Ground-state bootstrap of an anharmonic well in a magnetic field

A spinless particle of unit mass and charge moves in ℝ², with ħ = 1, in a uniform field B = 1 across the plane. H = ½(p − A)² + V, with A = ½B(−y, x) and
  V = 0.1x⁴ − 2y² + y⁴ + 2x²y².
Bound the ground energy E₀ on both sides.

Bounds, including those on V and trial energies, are rounded outwards (lower ones down, upper ones up). Widths, growth factors and percentages come from the printed numbers, and keep two significant digits.

Expanded,
  H = 0.5p_x² + 0.5p_y² − 0.5xp_y + 0.5yp_x + 0.1x⁴ + 2x²y² + y⁴ + 0.125x² − 1.875y².
Means are averaged over the symmetries (x, y) → (−x, −y); y → −y with complex conjugation. The equations of motion are
  i[H, x] = p_x + 0.5y
  i[H, y] = p_y − 0.5x
  i[H, p_x] = 0.5p_y − 0.4x³ − 4xy² − 0.25x
  i[H, p_y] = −0.5p_x − 4x²y − 4y³ + 3.75y
and stationarity gives
  O = xy: ⟨xp_y⟩ + ⟨yp_x⟩ − 0.5⟨x²⟩ + 0.5⟨y²⟩ = 0
  O = xp_x: ⟨p_x²⟩ + 0.5⟨xp_y⟩ + 0.5⟨yp_x⟩ − 0.4⟨x⁴⟩ − 4⟨x²y²⟩ − 0.25⟨x²⟩ = 0
  O = yp_y: ⟨p_y²⟩ − 0.5⟨xp_y⟩ − 0.5⟨yp_x⟩ − 4⟨x²y²⟩ − 4⟨y⁴⟩ + 3.75⟨y²⟩ = 0
No operator lowers the ground energy, so ⟨O†[H, O]⟩ ≥ 0:
  O = x − iy: −⟨xp_y⟩ + ⟨yp_x⟩ + 0.5⟨x²⟩ + 0.5⟨y²⟩ + 1 ≥ 0
  O = p_x + ip_y: −0.5⟨p_x²⟩ − 0.5⟨p_y²⟩ + 0.4⟨x³p_y⟩ − 4⟨x²yp_x⟩ + 4⟨xy²p_y⟩ − 4⟨y³p_x⟩ + 0.25⟨xp_y⟩ + 3.75⟨yp_x⟩ + 2.6⟨x²⟩ + 8⟨y²⟩ − 1.75 ≥ 0
  O = p_x − ip_y: 0.5⟨p_x²⟩ + 0.5⟨p_y²⟩ − 0.4⟨x³p_y⟩ + 4⟨x²yp_x⟩ − 4⟨xy²p_y⟩ + 4⟨y³p_x⟩ − 0.25⟨xp_y⟩ − 3.75⟨yp_x⟩ + 2.6⟨x²⟩ + 8⟨y²⟩ − 1.75 ≥ 0
  O = p_x − ix: −⟨p_x²⟩ + 0.5⟨xp_y⟩ − 0.5⟨yp_x⟩ − 0.4⟨x⁴⟩ − 4⟨x²y²⟩ + 0.35⟨x²⟩ + 2⟨y²⟩ + 0.625 ≥ 0
  O = p_y − iy: −⟨p_y²⟩ + 0.5⟨xp_y⟩ − 0.5⟨yp_x⟩ − 4⟨x²y²⟩ − 4⟨y⁴⟩ + 2⟨x²⟩ + 9.75⟨y²⟩ − 1.375 ≥ 0
Products of x and p are Weyl-ordered.

The lowest Landau level and V ≥ −1.001, which a sum of squares proves, give E₀ ≥ −0.501. With mixed moments, H equals −0.24 + 1.38x²y² + Σ v†Gv, where the positive pivots of G's Gaussian elimination show that it is a sum of squares:
  v = (y², x², 1), G = [1, 0.31, −1.0525; 0.31, 0.1, −0.3275; −1.0525, −0.3275, 1.17], pivots ≈ 1.0, 0.0039, 0.062
    v†Gv = 0.1x⁴ + 0.62x²y² + y⁴ − 0.655x² − 2.105y² + 1.17
  v = (p_y, ip_x, iy, x), G = [0.5, −0.26, −0.32, −0.25; −0.26, 0.5, 0.25, 0.61; −0.32, 0.25, 0.23, 0.27; −0.25, 0.61, 0.27, 0.78], pivots ≈ 0.50, 0.36, 0.0060, 0.023
    v†Gv = 0.5p_x² + 0.5p_y² − 0.5xp_y + 0.5yp_x + 0.78x² + 0.23y² − 0.93
So E₀ ≥ −0.24.

By themselves, squares O†O with O above weight 2 add nothing, since their leading terms can't cancel. They count in the rows that impose both ⟨O†O⟩ ≥ 0 and ⟨O†[H, O]⟩ ≥ 0. The weights are 1 for x and y and 2 for each momentum. The table has the least and greatest ⟨H⟩ that the constraints allow, for all O up to a weight, from exactly checked semidefinite duals. The width between them is relative to E₀ − min V ≈ 1.67.

constraints | free moments | lower | upper | width | seconds
squares only | 9 | −0.16 | none | — | 0.02
both, weight 2 | 7 | −0.16 | 1.27 | 0.86 | 0.04
both, weight 3 | 15 | 0.655 | 0.88 | 0.13 | 0.08
both, weight 4 | 24 | 0.67438 | 0.6841 | 0.0058 | 0.2
both, weight 5 | 39 | 0.6745820 | 0.674615 | 2.0×10⁻⁵ | 0.7
both, weight 6 | 55 | 0.67458334 | 0.67458360 | 1.6×10⁻⁷ | 2

A trial state with 46 oscillator states a mode gives E₀ ≤ 0.67458337. With constraints left out at weight 4, each bound's distance from the opposite end of the best interval, [0.67458334, 0.67458337], grows by the factor in brackets:

restriction | lower | upper
momenta appear in no product | 0.638 (×180) | 1.26 (×62)
no product of two momenta | 0.6730 (×7.8) | 0.698 (×2.5)
no O above weight 2 mixes variables | 0.635 (×190) | 0.89 (×23)
⟨O†[H, O]⟩ ≥ 0 only to weight 3, stationarity kept | 0.655 (×96) | 0.88 (×22)
⟨O†O⟩ only to weight 3 | 0.663 (×57) | 0.80 (×13)

With ⟨H⟩ at most the trial state's energy, the constraints bound other means, beside uncertified values.

mean of | certified at weight 4 | an optimum with squares only
L = xp_y − yp_x | [0.00801, 0.00871] | 0.12
x² + y² | [0.7802, 0.7821] | 1.30
x² − y² | [−0.0835, −0.0801] | −0.57
(x² + y²)² | [1.0692, 1.0727] | 2.21

The trial states (x + iy)ᵐ exp(−(x² + y²)/4v) have energies
  m = 0: 0.25/v − 1.75v + 5.3v² ≤ 0.752 at v = 0.35
  m = 1: 0.5/v − 0.5 − 3.5v + 15.9v² ≤ 1.547 at v = 0.29
At B = 0, weight 4 and a trial state put the ground energy in [0.57655, 0.57675], so the diamagnetic shift is in [0.097833, 0.098034]. Keeping the zero-field state adds B²⟨x² + y²⟩/8 ≈ 0.10202, which is 4.1% above the shift's upper bound. In other fields, at weight 4:

B | E₀ | ⟨xp_y − yp_x⟩
0.5 | [0.601, 0.616] | [0.0029, 0.0106]
1.5 | [0.7904, 0.7974] | [0.013, 0.025]
2 | [0.9425, 0.9474] | [0.024, 0.036]